An exciton in a polarizable monolayer in a magnetic field

The Rytova–Keldysh attraction with screening length r₀ = 2 is v = ∫₀^∞ e^(−t) dt/√(r² + 4t²). In excitonic units the relative motion in the continuum plane has H = −½∇² + V, with V = −v + 0.005r² for equal masses and zero pseudomomentum in a field B = 0.2. Enclose E, the second level with angular momentum m = 0.

Bounds are rounded outwards (lower ones down, upper ones up), and coefficients so as to lower each tangent and raise the parabola. Gaps and percentages come from the printed numbers.

Near 0, v ≈ 0.5 ln(2.246/r) + 0.25r, and far out v ≈ 1/r − 4/r³. Since V ≥ −1/r, the Coulomb level with one node, n = 3/2, gives E ≥ −1²/(2·1.5²) = −2/9. V is convex in 1/r, so it lies above its tangent at r = 2.7, 0.0395 − 0.8238/r. Hence E ≥ 0.0395 − 0.8238²/(2·1.5²) ≥ −0.1114. V is concave in r², so it lies below the parabola −0.2747 + 0.008741r² that touches at r = 4.7. Its frequency is ω = √0.017482, so E ≤ −0.2747 + 3ω ≤ 0.122.

Some values, each from the unrounded v:
r | r·v | V | tangent | parabola
0.1 | 0.158 | −1.58 | −8.20 | −0.275
0.4 | 0.379 | −0.948 | −2.02 | −0.273
1 | 0.592 | −0.587 | −0.784 | −0.266
2 | 0.755 | −0.357 | −0.372 | −0.240
3 | 0.835 | −0.233 | −0.235 | −0.196
4 | 0.881 | −0.140 | −0.166 | −0.135
6 | 0.930 | 0.0249 | −0.0978 | 0.0400
10 | 0.968 | 0.403 | −0.0429 | 0.599
20 | 0.991 | 1.95 | −0.00169 | 3.22

Temple's E ≥ ⟨H⟩ − variance/(ρ − ⟨H⟩) needs a floor ρ under all but two levels of m = 0. The tangent at r = 4.3, with n = 5/2, gives 0.2455 − 1.55²/(2·2.5²) ≥ 0.0533. Counting nodes in a staircase below V gives ρ = 0.272.

Lehmann's and Ritz's bounds from (1 + αr)exp(−αr), with a geometric sequence of α chosen afresh in each row. The moments (uncertified) are Ritz's, and the variance is that of the mixture with the highest Temple bound. Gaps are relative to the last ⟨v⟩.
functions | first α | ratio | ⟨r⟩ | ⟨v⟩ | variance | lower | upper | gap/⟨v⟩ | seconds, given the α
2 | 0.63 | 1.3 | 4.52 | 0.270 | 0.0062 | 0.017 | 0.045 | 0.10 | 0.03
3 | 0.75 | 1.2 | 4.38 | 0.270 | 0.0030 | 0.024 | 0.038 | 0.051 | 0.02
4 | 0.9 | 1.2 | 4.22 | 0.274 | 6.7e-4 | 0.0312 | 0.0338 | 0.0095 | 0.1
6 | 1 | 1.2 | 4.21 | 0.273 | 1.5e-4 | 0.03253 | 0.03316 | 0.0023 | 0.04
9 | 0.9 | 1.2 | 4.20 | 0.274 | 1.1e-4 | 0.03279 | 0.03301 | 8.1e-4 | 0.06
13 | 0.9 | 1.2 | 4.20 | 0.273 | 8.4e-6 | 0.032954 | 0.032977 | 8.4e-5 | 0.08
18 | 0.7 | 1.2 | 4.20 | 0.273 | 1.3e-6 | 0.0329713 | 0.0329762 | 1.8e-5 | 0.1

So 0.0329713 ≤ E ≤ 0.0329762. Half of the variance comes from r < 5.2 with two functions, and from r < 0.014 with 18. Relative to ⟨v⟩, the earlier lower bounds fall short of the best upper one by 93% (Coulomb) and 53% (tangent).

Varying r₀:
r₀ | tangent | parabola | lower | upper
0.7 | −0.1693 | 0.1055 | −0.03915 | −0.03906
1.4 | −0.1347 | 0.114 | 0.00647 | 0.00651
2 | −0.1114 | 0.122 | 0.03297 | 0.03298
2.8 | −0.0871 | 0.1319 | 0.05919 | 0.05923
5.6 | −0.0343 | 0.1591 | 0.11433 | 0.11435